Supersymmetric fermions on a graph of five sites and five bonds

Spinless fermions may not occupy both ends of a bond, and the bonds are 1–2, 1–3, 2–3, 3–4, 4–5. Pᵢ projects on the states with all neighbours of i empty, and H = Σᵢ λᵢ²Pᵢ + Σ λᵢλⱼ(Pᵢc†ᵢcⱼPⱼ + h.c.), the second sum over bonds. Find the lowest eigenvalue E₀, and the particle numbers N at which it occurs, for
  (a) λ = (1, 1, 1, 1, 1)
  (b) λ = (1, 1, 3, 2, 1)
  (c) λ = (1, 1, 3, 1, 2)
  (d) λ = (1, 1, 3, 1, 1)

(a) Q = Σ λᵢcᵢPᵢ has Q² = 0 and QQ† + Q†Q = H. So H ≥ 0, and Q pairs every state of positive energy with one of the other parity. Counting configurations by N gives Witten's index 1 − 5 + 5 = 1, so E₀ = 0. With kets listing the occupied sites, created in ascending order, Q|i⟩ = λᵢ|∅⟩ and
  Q|14⟩ = −|1⟩ + |4⟩; Q|15⟩ = −|1⟩ + |5⟩; Q|24⟩ = −|2⟩ + |4⟩; Q|25⟩ = −|2⟩ + |5⟩; Q|35⟩ = −|3⟩ + |5⟩
On N = 1 to 2, Q has the ranks 1, 4, whatever the λ, as rescaling each ket by the product of its λᵢ shows. A sector has as many zero-energy states as configurations, minus the ranks of Q into it and out of it. At N = 2 the number of zero-energy states is 5 − 4 = 1, namely |14⟩ − |15⟩ − |24⟩ + |25⟩. On that state Q gives the coefficients −1 + 1 on |1⟩, 1 − 1 on |2⟩, 1 − 1 on |4⟩, −1 + 1 on |5⟩, and Q† finds no free site. All these sums vanish. So E₀ = 0, and it occurs only at N = 2.

(b) Now
  Q|14⟩ = −2|1⟩ + |4⟩; Q|15⟩ = −|1⟩ + |5⟩; Q|24⟩ = −2|2⟩ + |4⟩; Q|25⟩ = −|2⟩ + |5⟩; Q|35⟩ = −|3⟩ + 3|5⟩
On N = 1 to 2, Q has the ranks 1, 4. At N = 2 the number of zero-energy states is 5 − 4 = 1, namely |14⟩ − 2|15⟩ − |24⟩ + 2|25⟩. On that state Q gives the coefficients −2 + 2 on |1⟩, 2 − 2 on |2⟩, 1 − 1 on |4⟩, −2 + 2 on |5⟩, and Q† finds no free site. All these sums vanish. So E₀ = 0, and it occurs only at N = 2.

(c) Now
  Q|14⟩ = −|1⟩ + |4⟩; Q|15⟩ = −2|1⟩ + |5⟩; Q|24⟩ = −|2⟩ + |4⟩; Q|25⟩ = −2|2⟩ + |5⟩; Q|35⟩ = −2|3⟩ + 3|5⟩
On N = 1 to 2, Q has the ranks 1, 4. At N = 2 the number of zero-energy states is 5 − 4 = 1, namely 2|14⟩ − |15⟩ − 2|24⟩ + |25⟩. On that state Q gives the coefficients −2 + 2 on |1⟩, 2 − 2 on |2⟩, 2 − 2 on |4⟩, −1 + 1 on |5⟩, and Q† finds no free site. All these sums vanish. So E₀ = 0, and it occurs only at N = 2.

(d) Now
  Q|14⟩ = −|1⟩ + |4⟩; Q|15⟩ = −|1⟩ + |5⟩; Q|24⟩ = −|2⟩ + |4⟩; Q|25⟩ = −|2⟩ + |5⟩; Q|35⟩ = −|3⟩ + 3|5⟩
On N = 1 to 2, Q has the ranks 1, 4. At N = 2 the number of zero-energy states is 5 − 4 = 1, namely |14⟩ − |15⟩ − |24⟩ + |25⟩. On that state Q gives the coefficients −1 + 1 on |1⟩, 1 − 1 on |2⟩, 1 − 1 on |4⟩, −1 + 1 on |5⟩, and Q† finds no free site. All these sums vanish. So E₀ = 0, and it occurs only at N = 2.